Frustrated O(3) quantum rotors on the triangular lattice

Each site of the infinite triangular lattice has a unit vector n with 3 components, whose squared angular momentum L² has levels l(l + 1). A site has 6 neighbours.
H = ½ Σ L_i² + 4 Σ_⟨ij⟩ n_i·n_j.
Bound the ground-state energy per site, e.

Bounds are rounded outwards (lower ones down, upper ones up). Gaps come from the printed bounds.

Write the coupling as −12n·γn, where the matrix γ has −1/6 on bonds. Since (Σ n)² ≥ 0 on each triangle, −1 ≤ γ ≤ 1/2, and dropping L² gives e ≥ −6. Next give each bond the share |γ_ij| of its ends' kinetic energy. Its ground state is rotation invariant, and there it is |γ_ij| times the pendulum L² − 24 cos θ, with cos θ = −n_i·n_j, which is tridiagonal on the zonal harmonics C_l, since cos θ C_l = ((l + 1)C_(l+1) + l C_(l−1))/(2l + 1). Its off-diagonal entries are negative, so putting any positive numbers in place of the C_l bounds it by the least ratio of a row's value to its C_l. Successive ratios C_l/C_(l−1) = 0.733, 0.542, 0.407, 0.311, 0.246, 0.238, 1, 1, … give at least −17.6. The shares add up to ½ per site, so e ≥ −8.800.

Completing a square gives L_i² ≥ div F_i − F_i² for any tangent field F_i. For a matrix B = b(γ), let F_i be the part of (Bn)_i tangent to the sphere, and s = n_i·(Bn)_i. Then L_i² ≥ 2(B_ii − s) + s² − (Bn)_i², and s² − 2s ≥ −1. What is left of H is a quadratic form in unit vectors, which its extreme eigenvalue bounds, so
e ≥ tr b − 1/2 − ½ max(b² + 24γ),
with the trace taken per site and the maximum over −1 ≤ γ ≤ 1/2. Closed walks give tr γ² = 6/6² = 1/6, tr γ³ = −12/6³ = −1/18, tr γ⁴ = 90/6⁴, tr γ⁵ = −360/6⁵ and tr γ⁶ = 2040/6⁶, while tr γ = 0.
b = 2.48 − 3.56γ has tr b = 2.48 and b² + 24γ = 6.1504 + 6.3424γ + 12.6736γ² ≤ 12.49, so e ≥ −4.265.
b = 3.31 − 4.42γ − 2.6γ² has tr b ≈ 2.87667 and b² + 24γ = 10.9561 − 5.2604γ + 2.3244γ² + 22.984γ³ + 6.76γ⁴ ≤ 12.203, so e ≥ −3.725.
b = 3.47 − 3.75γ − 3.71γ² − 2.5γ³ has tr b ≈ 2.99056 and b² + 24γ = 12.0409 − 2.025γ − 11.6849γ² + 10.475γ³ + 32.5141γ⁴ + 18.55γ⁵ + 6.25γ⁶ ≤ 12.127, so e ≥ −3.573.
The spherical model's b = √(12 − 24γ) has tr b ≥ 3.1483 by Gauss quadrature, so e ≥ −3.352.

From above, independent rotors with |ψ|² = exp(κ cos θ), about axes that sum to zero on each triangle, have ⟨cos θ⟩ = m(κ) = coth κ − 1/κ and energy ¼κm − 6m². At κ = 6.4, m = 0.8438 and e ≤ −2.921. If |ψ|² is the distribution of the directions of correlated Gaussian vectors, the bound is only −1.645.

The table collects the lower bounds, by the degree of b. Gaps to −2.921 are relative to the best trial state's |e|, 2.921.
method | e ≥ | gap | seconds
single bonds | −8.800 | 201% | –
degree 1 | −4.265 | 46% | 0.008
degree 2 | −3.725 | 28% | 0.007
degree 3 | −3.573 | 22% | 0.02
degree 5 | −3.433 | 18% | 0.03
degree 8 | −3.378 | 16% | 0.1
square root | −3.352 | 15% | 0.08
So −3.352 ≤ e ≤ −2.921. Second-order perturbation theory gives −(3 × 16)/6 ≈ −8.000, below the proved floor.

With the coupling scaled, and the better lower bound's gap relative to the size of the upper bound:
factor | e ≥ (bonds) | e ≥ (square root) | e ≤ | state | gap
1/8 | −0.548 | −0.131 | −0.071 | Gaussian | 85%
1/4 | −1.531 | −0.426 | −0.243 | Gaussian | 75%
1/2 | −3.82 | −1.28 | −0.94 | product | 36%
2 | −19.37 | −8.05 | −7.48 | product | 7.6%
4 | −41.37 | −18.21 | −17.44 | product | 4.4%
16 | −178.47 | −83.91 | −82.52 | product | 1.7%